The best shape of cluster for the t–Jz model on the cubic lattice of linked octahedra at n = 2/3

Spin-½ electrons move on an infinite three-dimensional lattice with sites A, B, C, D, E and F in each cell, and the operators c are projected so that no site is doubly occupied. Each cell's bonds, with the far end's cell offset in brackets, are of two types:
  α: A–B, A–C, A–E, A–F, B–C, B–D, B–F, C–D, C–E, D–E, D–F, E–F
  β: A–D(1,0,0), B–E(0,1,0), C–F(0,0,1)
Each site has five bonds.

  H = Σ_bonds [−t T_ij + Jz(Sᶻ_i Sᶻ_j − (1/4) n_i n_j)],

with T_ij = Σ_σ (c†_iσ c_jσ + h.c.), n_i = n_i↑ + n_i↓ and S_i the spin at i. Here t = −1 and Jz = 1.5. There are n = 2/3 electrons per site, or 4 per cell, with any magnetization, and e is the ground-state energy per site.

Which of these clusters of seven sites gives the highest lower bound on e? Sites are named by position, so B100 is site B of cell (1,0,0).
  (a) A000 B000 A010 B010 E010 E020 D100
  (b) A001 B001 D001 C010 E010 E011 F011
  (c) A000 B000 A010 E010 B100 D100 D110
  (d) A010 B100 A110 B110 D110 E110 E120
  (e) A010 B100 A110 C110 D110 E110 D210
  (f) A000 B000 C000 D000 F001 E010 D100
  (g) A000 B000 C000 D000 E000 A001 F001
  (h) A000 B000 C000 D000 E000 F001 E010
  (i) A000 B000 C000 D000 E000 F000 F001

Bounds are rounded outwards (lower ones down, upper ones up). Gaps come from the printed numbers.

Averaging a ground state over the lattice's symmetries keeps its energy and gives equivalent terms equal means. All sites are equivalent. So if a cluster operator h has the same total coefficient, for each type of term, as one cell of H − μ Σ n_i, then 6e − 4μ = ⟨h⟩, which is at least the lowest level λ of h over all sectors of particle number and Sᶻ. Each bound has its own best μ, and a cluster's means refer to a mixture of the lowest states of h with the right density. A cell has twelve α bonds and three β bonds, so with the sites numbered as listed, equal weights are:
cluster | bonds | shape | weight of a bond (α, β) | of a site
(a) | α 12 34 35, β 17 25 46 | path | 4, 1 | 6/7
(b) | α 12 23 45 67, β 26 47 | tree | 3, 3/2 | 6/7
(c) | α 12 34 56, β 16 24 37 | path | 4, 1 | 6/7
(d) | α 34 36 45 56, β 15 26 47 | 4-ring, three dangling sites | 3, 1 | 6/7
(e) | α 34 36 45 46 56, β 15 26 37 | two triangles, three dangling sites | 12/5, 1 | 6/7
(f) | α 12 13 23 24 34, β 17 26 35 | two triangles, three dangling sites | 12/5, 1 | 6/7
(g) | α 12 13 15 23 24 34 35 45 67, β 37 | four triangles, two dangling sites | 4/3, 3 | 6/7
(h) | α 12 13 15 23 24 34 35 45, β 27 36 | four triangles, two dangling sites | 3/2, 3/2 | 6/7
(i) | α 12 13 15 16 23 24 26 34 35 45 46 56, β 37 | eight triangles, one dangling site | 1, 3 | 6/7

Upper bounds come from trial states. Uncorrelated sites, filled at random, have energy −5/12. A Fermi sea with one fixed spin direction on each site (a net spin of 0.33 per site) gives e ≤ −1.2319. Separate rods holding 13/15 of the bonds, in matrix-product states of bond dimension 120, give e ≤ −1.2959. A gap is the distance from a lower bound to −1.2959, relative to the energy −5/12 + 1.2959 ≈ 0.8792 gained over the uncorrelated sites.

Each bound is at its best μ. N lists the particle numbers in one optimal mixture, with uncertified probabilities.
cluster | equal weights | optimized weights | gap | N | seconds
(a) | −2.1706 | −2.1379 | 96% | 4 (0.33), 5 (0.67) | 0.6
(b) | −2.0967 | −2.0287 | 83% | 4 (0.38), 5 (0.57), 6 (0.05) | 0.9
(c) | −2.2010 | −2.1757 | 100% | 4 (0.33), 5 (0.67) | 0.6
(d) | −1.8568 | −1.8496 | 63% | 4 (0.33), 5 (0.67) | 0.6
(e) | −1.7613 | −1.6996 | 46% | 4 (0.33), 5 (0.67) | 0.9
(f) | −1.7363 | −1.6818 | 44% | 4 (0.33), 5 (0.67) | 0.7
(g) | −1.7071 | −1.5695 | 31% | 3 (0.07), 4 (0.20), 5 (0.73) | 0.5
(h) | −1.6489 | −1.5397 | 28% | 4 (0.33), 5 (0.67) | 1
(i) | −1.5882 | −1.5027 | 24% | 3 (0.099), 4 (0.136), 5 (0.765) | 0.6

Cluster (i) is best either way. Here a cluster with more bonds always gives the better optimized bound. Reweighting helps (g) most, by 0.1376.

The weights of (c), at μ = 0.15, round to
  h = 5.82 T_12 + 4.29 T_34 + 1.89 T_56 + 1.02 T_16 + 1.58 T_24 + 0.4 T_37 + 6.3 Sᶻ_1 Sᶻ_2 + 6.07 Sᶻ_3 Sᶻ_4 + 5.63 Sᶻ_5 Sᶻ_6 + 1.52 Sᶻ_1 Sᶻ_6 + 1.58 Sᶻ_2 Sᶻ_4 + 1.4 Sᶻ_3 Sᶻ_7 − 2.71 n_1 n_2 − 1.78 n_3 n_4 − 0.01 n_5 n_6 − 0.45 n_1 n_6 − 0.715 n_2 n_4 + 0.04 n_3 n_7 − 0.34 n_1 − 0.38 n_2 − 0.19 n_3 − 0.12 n_4 − 0.09 n_5 + 0.06 n_6 + 0.16 n_7.
With 0, 1, 2, … electrons the lowest levels are about 0.00, −6.62, −11.21, −13.36, −13.653, −13.654, −13.30, −12.15. The proved minimum gives e ≥ [−13.6540 + 0.15 × 4]/6 ≥ −2.1757.

The weights of (h), at μ = −0.97, round to
  h = 2.77(T_12 + T_24)/2 + 3.18(T_13 + T_34)/2 + 2.06(T_15 + T_45)/2 + 2.3 T_23 + 1.69 T_35 + 1.18 T_27 + 1.82 T_36 + 2.73(Sᶻ_1 Sᶻ_2 + Sᶻ_2 Sᶻ_4)/2 + 6.36(Sᶻ_1 Sᶻ_3 + Sᶻ_3 Sᶻ_4)/2 + 1.65(Sᶻ_1 Sᶻ_5 + Sᶻ_4 Sᶻ_5)/2 + 4.2 Sᶻ_2 Sᶻ_3 + 3.06 Sᶻ_3 Sᶻ_5 + 2.3 Sᶻ_2 Sᶻ_7 + 2.2 Sᶻ_3 Sᶻ_6 − 1.43(n_1 n_2 + n_2 n_4)/2 − 1.12(n_1 n_3 + n_3 n_4)/2 − 0.85(n_1 n_5 + n_4 n_5)/2 − 0.67 n_2 n_3 − 0.43 n_3 n_5 − 1.005 n_2 n_7 − 0.12 n_3 n_6 + 2.22(n_1 + n_4)/2 + 1.61 n_2 + 1.05 n_3 + 0.62 n_5 − 0.19 n_6 + 0.51 n_7.
The levels are about 0.00, −2.63, −4.93, −5.325, −5.359, −5.359, −5.30, −3.24. The proved minimum gives e ≥ [−5.3593 − 0.97 × 4]/6 ≥ −1.5399. A separate certificate, not shown, has less rounded coefficients, and its own minimum over all particle numbers gives −1.5397.

For (i), at μ = −0.92, h is the sum over rows of the coefficient times the average of the operators.
operators | equal share | mean at equal shares (uncertified) | optimized coefficient, rounded
T_ij on α bonds, total 12:
  T_12, T_15, T_24, T_45 | 1/3 | −0.38 | 2.7
  T_13, T_23, T_34, T_35 | 1/3 | −0.21 | 6.62
  T_16, T_26, T_46, T_56 | 1/3 | −0.40 | 2.68
Sᶻ_i Sᶻ_j on α bonds, total 18:
  Sᶻ_1 Sᶻ_2, Sᶻ_1 Sᶻ_5, Sᶻ_2 Sᶻ_4, Sᶻ_4 Sᶻ_5 | 1/3 | −0.07 | 5.08
  Sᶻ_1 Sᶻ_3, Sᶻ_2 Sᶻ_3, Sᶻ_3 Sᶻ_4, Sᶻ_3 Sᶻ_5 | 1/3 | −0.02 | 9.03
  Sᶻ_1 Sᶻ_6, Sᶻ_2 Sᶻ_6, Sᶻ_4 Sᶻ_6, Sᶻ_5 Sᶻ_6 | 1/3 | −0.03 | 3.89
n_i n_j on α bonds, total −4.5:
  n_1 n_2, n_1 n_5, n_2 n_4, n_4 n_5 | 1/3 | 0.53 | −2.56
  n_1 n_3, n_2 n_3, n_3 n_4, n_3 n_5 | 1/3 | 0.44 | −1.62
  n_1 n_6, n_2 n_6, n_4 n_6, n_5 n_6 | 1/3 | 0.46 | −0.32
n_i, total 5.52:
  n_1, n_2, n_4, n_5 | 4/7 | 0.75 | 4.9
  n_3 | 1/7 | 0.59 | 0.2
  n_6 | 1/7 | 0.67 | −0.05
  n_7 | 1/7 | 0.39 | 0.47
The terms that leave no choice add 3 T_37 + 4.5 Sᶻ_3 Sᶻ_7 − 1.125 n_3 n_7.
The levels are about 0.00, −3.78, −5.00, −5.330, −5.333, −5.337, −5.05, −3.19. The proved minimum gives e ≥ [−5.3375 − 0.92 × 4]/6 ≥ −1.5030. A separate certificate with less rounded coefficients gives −1.5027. Equal weights let ⟨n_1⟩ exceed ⟨n_7⟩ by 0.36, and the optimum brings both to about 0.67.

The gap 0.2068 of (i) splits among the terms of H by the difference of their uncertified means:
term | coefficient per site | mean in the bound | in the best trial state | part of the gap
T_ij on α bonds | 2 | −0.3664 | −0.4112 | −0.0896
T_ij on β bonds | 0.5 | −0.5435 | −0.0853 | 0.2291
Sᶻ_i Sᶻ_j on α bonds | 3 | −0.0179 | −0.0138 | 0.0123
n_i n_j on α bonds | −0.75 | 0.4098 | 0.3924 | 0.0131
Sᶻ_i Sᶻ_j on β bonds | 0.75 | −0.0863 | −0.0166 | 0.0523
n_i n_j on β bonds | −0.1875 | 0.3859 | 0.4418 | −0.0105
These approximate parts add up to 0.2067.

Two shapes can share H, each adding its own λ. Pairing (i) with (a), (b), (c), (d), (e), (f), (g) or (h) gains nothing at this precision.

Result: −1.5027 ≤ e ≤ −1.2959, a gap of 24%. The lower bound comes from the separate certificate for cluster (i). The best mean-field energy found, −1.2319, is too high by 0.0640 to 0.2708.

With Jz set to zero, the optimized bounds become (a) −1.4603, (b) −1.4440, (c) −1.5154, (d) −1.2672, (e) −1.1732, (f) −1.1497, (g) −1.0798, (h) −1.0571 and (i) −1.0331, so the lead is unchanged.